A sum of squares for two coupled anharmonic coordinates

(a) A particle in two dimensions has H = −∇² + V with V = 4x⁴ + x²y/2 + x²/2 + y²/2 (ħ²/2m = 1). E₀ is its lowest energy. Enclose E₀ between a sum of squares and a Gaussian.
(b) As in (a), with V = 4x⁴ + x²y/2 + x²/2 + 4y².
(c) As in (a), with V = 4x⁴ + x²y/2 + x²/2 + 9y².

Bounds are rounded outwards (lower ones down, upper ones up). Gaps and percentages come from the rounded numbers as printed.

(a) For any real vector field W, H = ΣAᵢ†Aᵢ + U with Aᵢ = ∂ᵢ + Wᵢ and U = V + div W − |W|². So E₀ ≥ min U.

W = (2x/3, 2y/3) has div W = 4/3 and |W|² = 4x²/9 + 4y²/9, so
  U = 4x⁴ + x²y/2 + x²/18 + y²/18 + 4/3
    = 4(x² + y/16 + 1/144)² + (23/576)(y − 1/23)² + 4967/3726
and E₀ ≥ 4967/3726 > 1.333.

W = (5x/3, 2y/3) has div W = 7/3 and |W|² = 25x²/9 + 4y²/9, so
  U = 4x⁴ + x²y/2 − 41x²/18 + y²/18 + 7/3
    = 4(x² + y/16 − 41/144)² + (23/576)(y + 41/23)² + 7013/3726
and E₀ ≥ 7013/3726 > 1.882.

W = (5x/3, 2y/3 + 1/12) has div W = 7/3 and |W|² = 25x²/9 + 4y²/9 + y/9 + 1/144, so
  U = 4x⁴ + x²y/2 − 41x²/18 + y²/18 − y/9 + 335/144
    = 4(x² + y/16 − 41/144)² + (23/576)(y + 9/23)² + 59497/29808
and E₀ ≥ 59497/29808 > 1.996.

Upper bound. Let ψ² be Gaussian with variances (α, β) and mean (0, y₀), so that its kinetic energy is 1/(4α) + 1/(4β). Here ⟨V⟩ = 12α² + y₀α/2 + α/2 + y₀²/2 + β/2. With α = 1/5, β = 4/5 and y₀ = 0, E₀ ≤ (5/4 + 5/16) + (12/25 + 1/10 + 2/5) = 1017/400 < 2.543.

So 1.996 ≤ E₀ ≤ 2.543, a gap of 22% of the zero-point energy. Numerically (uncertified) E₀ ≈ 2.4950. On the same scale the lower bounds 1.333, 1.882 and 1.996 miss it by 47%, 25% and 20%, and the upper by 1.9%.

(b) W = (9x/5, 9y/5) has div W = 18/5 and |W|² = 81x²/25 + 81y²/25, so
  U = 4x⁴ + x²y/2 − 137x²/50 + 19y²/25 + 18/5
    = 4(x² + y/16 − 11/32)² + x²/100 + (1191/1600)(y + 275/2382)² + 74257/23820
and E₀ ≥ 74257/23820 > 3.11.

W = (17x/10, 19y/10) has div W = 18/5 and |W|² = 289x²/100 + 361y²/100, so
  U = 4x⁴ + x²y/2 − 239x²/100 + 39y²/100 + 18/5
    = 4(x² + y/16 − 3/10)² + x²/100 + (599/1600)(y + 120/599)² + 48294/14975
and E₀ ≥ 48294/14975 > 3.22.

W = (17x/10, 39y/20 + 3/100) has div W = 73/20 and |W|² = 289x²/100 + 1521y²/400 + 117y/1000 + 9/10000, so
  U = 4x⁴ + x²y/2 − 239x²/100 + 79y²/400 − 117y/1000 + 36491/10000
    = 4(x² + y/16 − 3/10)² + x²/100 + (291/1600)(y + 44/485)² + 127559/38800
and E₀ ≥ 127559/38800 > 3.28.

Upper bound. Here ⟨V⟩ = 12α² + y₀α/2 + α/2 + 4y₀² + 4β. With α = 1/5, β = 1/4 and y₀ = 0, E₀ ≤ (5/4 + 1) + (12/25 + 1/10 + 1) = 383/100 = 3.83.

So 3.28 ≤ E₀ ≤ 3.83, a gap of 14% of the zero-point energy. Numerically (uncertified) E₀ ≈ 3.794. On the same scale the lower bounds 3.11, 3.22 and 3.28 miss it by 18%, 15% and 14%, and the upper by 0.95%.

(c) W = (2x, 2y) has div W = 4 and |W|² = 4x² + 4y², so
  U = 4x⁴ + x²y/2 − 7x²/2 + 5y² + 4
    = 4(x² + y/16 − 7/16)² + (319/64)(y + 7/319)² + 1031/319
and E₀ ≥ 1031/319 > 3.23.

W = (17x/10, 29y/10) has div W = 23/5 and |W|² = 289x²/100 + 841y²/100, so
  U = 4x⁴ + x²y/2 − 239x²/100 + 59y²/100 + 23/5
    = 4(x² + y/16 − 3/10)² + x²/100 + (919/1600)(y + 120/919)² + 97189/22975
and E₀ ≥ 97189/22975 > 4.23.

W = (17x/10, 59y/20 + 1/50) has div W = 93/20 and |W|² = 289x²/100 + 3481y²/400 + 59y/500 + 1/2500, so
  U = 4x⁴ + x²y/2 − 239x²/100 + 119y²/400 − 59y/500 + 2906/625
    = 4(x² + y/16 − 3/10)² + x²/100 + (451/1600)(y + 128/2255)² + 9671/2255
and E₀ ≥ 9671/2255 > 4.28.

Upper bound. Here ⟨V⟩ = 12α² + y₀α/2 + α/2 + 9y₀² + 9β. With α = 1/5, β = 1/6 and y₀ = 0, E₀ ≤ (5/4 + 3/2) + (12/25 + 1/10 + 3/2) = 483/100 = 4.83.

So 4.28 ≤ E₀ ≤ 4.83, a gap of 11% of the zero-point energy. Numerically (uncertified) E₀ ≈ 4.795. On the same scale the lower bounds 3.23, 4.23 and 4.28 miss it by 33%, 12% and 11%, and the upper by 0.73%.